Intermediate Hamiltonians for the Morse potential

In the continuum in three dimensions, H = −∇² + V(r) (ħ = 1, mass ½), with V(r) = 20(5e^(−2r) − 2e^(−r)). Bound the lowest level E with ℓ = 0 and with ℓ = 1, by splitting off a solvable Coulomb Hamiltonian H₀ and projecting the rest on N functions. Errors, in brackets, are relative to the binding energy.

Bounds are rounded outwards (lower ones down, upper ones up), and the Sturmians' κ and Z in the safe direction. Errors come from the printed numbers.

Write H = H₀ + W with W > 0. By Cauchy–Schwarz, W ≥ Σ|i⟩(B⁻¹)ᵢⱼ⟨j| for any N functions, where Bᵢⱼ = ⟨i|1/W|j⟩. Bazley takes H₀'s lowest eigenstates, so the levels are bounded below by those of an N×N matrix, but capped at the first level of H₀ that is left out. Ritz's upper bound uses ⟨i|W|j⟩ in place of B⁻¹. Integrals and eigenvalues are enclosed in interval arithmetic, and errors are measured from the middle of a validated node count's interval. The tables give that matrix's lowest eigenvalue, the cap, and the resulting bounds.

For ℓ = 0, −2.249871 < E < −2.249870, and the next level is between −0.2499 and −0.2498. The base potential −7.6/r leaves W = 7.6/r − 40e^(−r) + 100e^(−2r). H₀'s levels begin −14.44, −3.61 and −361/225, and its first two reduced radial functions are r e^(−19r/5) and (1 − 19r/10)r e^(−19r/10). In the first, ⟨1/W⟩ ≈ 0.03598176, whose inverse 27.7919 replaces ⟨W⟩ ≈ 50.8905. For N = 2, with normalized functions, B ≈ [[0.03598176, −0.06746425], [−0.06746425, 1.541884]] and B⁻¹ ≈ [[30.2756, 1.32469], [1.32469, 0.706518]].
N | matrix's lowest | cap | lower | Ritz | lower, next level
1 | 13.35 | −3.61 | −3.61 (60%) | 36.5 (1720%) | −3.61 (1340%)
2 | −2.997 | −361/225 | −3.00 (33%) | −1.06 (53%) | −1.61 (544%)
3 | −2.968 | −0.9025 | −2.97 (32%) | −1.73 (23%) | −0.903 (261%)
4 | −2.945 | −0.5776 | −2.95 (31%) | −1.84 (18%) | −0.578 (131%)
6 | −2.921 | −361/1225 | −2.93 (30%) | −1.91 (15%) | −0.528 (111%)
The cap sets the lower bound on E at N = 1.

The deeper base −21/r, tuned for N = 6, has the levels −441/4, −441/16 and −49/4. In its lowest state, ⟨1/W⟩ ≈ 0.00529639, whose inverse 188.808 replaces ⟨W⟩ ≈ 261.826. For N = 2, with normalized functions, B ≈ [[0.00529639, −0.00187620], [−0.00187620, 0.0235848]] and B⁻¹ ≈ [[194.283, 15.4554], [15.4554, 43.6297]].
N | matrix's lowest | cap | lower | Ritz | lower, next level
1 | 78.56 | −441/16 | −27.6 (1130%) | 152 (6860%) | −27.6 (10900%)
2 | 12.72 | −49/4 | −12.3 (447%) | 19.9 (984%) | −12.3 (4820%)
3 | −1.101 | −441/64 | −6.90 (207%) | 0.49 (122%) | −6.90 (2660%)
4 | −2.249990 | −4.41 | −4.41 (96%) | −2.2482 (0.074%) | −4.41 (1670%)
6 | −2.250067 | −9/4 | −2.25007 (0.0089%) | −2.24902 (0.038%) | −2.25 (801%)
The cap sets the lower bound on E at N = 1, 2, 3 and 4.

Bound Coulomb states are not complete, but the Sturmians Sₙ, which are r e^(−κr) times Laguerre polynomials orthonormal in the weight 1/r, are. With a base −Z/r, they make H₀ + κ² diagonal, with entries 2κ(n + 1) − Z for n = 0, 1, …. Projecting W on Sₙ/r then proves E ≥ −κ² if that diagonal plus B⁻¹ is positive, and no omitted entry is negative. Any Z ≥ 7.2 keeps W positive, and Z is taken about as large as the omitted entries allow. The Ritz column uses its own κ, at which −κ² is its result. For N = 1, κ = 1.9 and Z = 7.6 give the entries −3.8 and 0, and B⁻¹ ≈ 8.14748 lifts the first to 4.3. For N = 2, κ = 1.549 and Z = 9.2 give the entries −6.102, −3.004 and 0.094. Then B ≈ [[0.1052597, −0.07347068], [−0.07347068, 0.2399277]], and the sum [[5.98091, 3.70003], [3.70003, 2.29695]] has determinant 0.048.
N | κ | Z | lower | Sturmian Ritz | time
1 | 1.9 | 7.6 | −3.61 (60%) | −0.47 (79%) | 0.1 s
2 | 1.549 | 9.2 | −2.40 (6.7%) | −1.82 (19%) | 0.3 s
3 | 1.5098 | 12 | −2.280 (1.3%) | −2.05 (8.9%) | 0.4 s
4 | 1.5042 | 15 | −2.263 (0.58%) | −2.214 (1.6%) | 0.6 s
6 | 1.50029 | 21 | −2.25088 (0.045%) | −2.237 (0.57%) | 0.7 s
From below, these Sturmians don't beat the best result with six bound states.

For ℓ = 1, −1.674238 < E < −1.674237, and the next level is between −0.04247 and −0.04246. With the base −7.6/r, H₀'s levels begin −3.61, −361/225 and −0.9025, and its first two reduced radial functions are r²e^(−19r/10) and (1 − 19r/30)r²e^(−19r/15). In the first, ⟨1/W⟩ ≈ 1.021173, whose inverse 0.979266 replaces ⟨W⟩ ≈ 6.85336. For N = 2, with normalized functions, B ≈ [[1.021173, −0.5675779], [−0.5675779, 1.209063]] and B⁻¹ ≈ [[1.32497, 0.621991], [0.621991, 1.11907]].
N | matrix's lowest | cap | lower | Ritz | lower, next level
1 | −2.631 | −361/225 | −2.64 (58%) | 3.25 (294%) | −1.61 (3690%)
2 | −2.479 | −0.9025 | −2.48 (48%) | −1.27 (24%) | −0.903 (2030%)
3 | −2.394 | −0.5776 | −2.40 (43%) | −1.40 (16%) | −0.578 (1260%)
4 | −2.349 | −361/900 | −2.35 (40%) | −1.45 (13%) | −0.402 (847%)
6 | −2.305 | −0.225625 | −2.31 (38%) | −1.49 (11%) | −0.306 (621%)

The deeper base −19/r, tuned for N = 6, has the levels −361/16, −361/36 and −361/64. In its lowest state, ⟨1/W⟩ ≈ 0.02340353, whose inverse 42.7286 replaces ⟨W⟩ ≈ 59.3445. For N = 2, with normalized functions, B ≈ [[0.0234035, −0.0135972], [−0.0135972, 0.0952305]] and B⁻¹ ≈ [[46.5938, 6.65276], [6.65276, 11.4507]].
N | matrix's lowest | cap | lower | Ritz | lower, next level
1 | 20.17 | −361/36 | −10.03 (499%) | 36.8 (2300%) | −10.03 (23500%)
2 | −0.389 | −361/64 | −5.65 (237%) | 1.80 (208%) | −5.65 (13200%)
3 | −1.674407 | −3.61 | −3.61 (116%) | −1.6722 (0.12%) | −3.61 (8400%)
4 | −1.674421 | −361/144 | −2.51 (50%) | −1.6724 (0.11%) | −2.51 (5810%)
6 | −1.674570 | −361/256 | −1.67457 (0.020%) | −1.67358 (0.039%) | −1.42 (3240%)
The cap sets the lower bound on E at N = 1, 2, 3 and 4.

With Sturmians, the entries are 2κ(n + 2) − Z. For N = 1, κ = 1.379 and Z = 8.27 give the entries −2.754 and 0.004, and B⁻¹ ≈ 2.75572 lifts the first to 0.0017. For N = 2, κ = 1.315 and Z = 10.5 give the entries −5.24, −2.61 and 0.02. Then B ≈ [[0.1787547, −0.05269944], [−0.05269944, 0.1494595]], and the sum [[1.00325, 2.20137], [2.20137, 4.85698]] has determinant 0.027.
N | κ | Z | lower | Sturmian Ritz | time
1 | 1.379 | 8.27 | −1.91 (14%) | −1.08 (35%) | 0.1 s
2 | 1.315 | 10.5 | −1.730 (3.3%) | −1.34 (20%) | 0.2 s
3 | 1.3034 | 13 | −1.699 (1.5%) | −1.615 (3.5%) | 0.4 s
4 | 1.2973 | 15.5 | −1.6830 (0.52%) | −1.615 (3.5%) | 0.5 s
6 | 1.29447 | 20 | −1.6757 (0.087%) | −1.6679 (0.38%) | 0.8 s
From below, these Sturmians don't beat the best result with six bound states.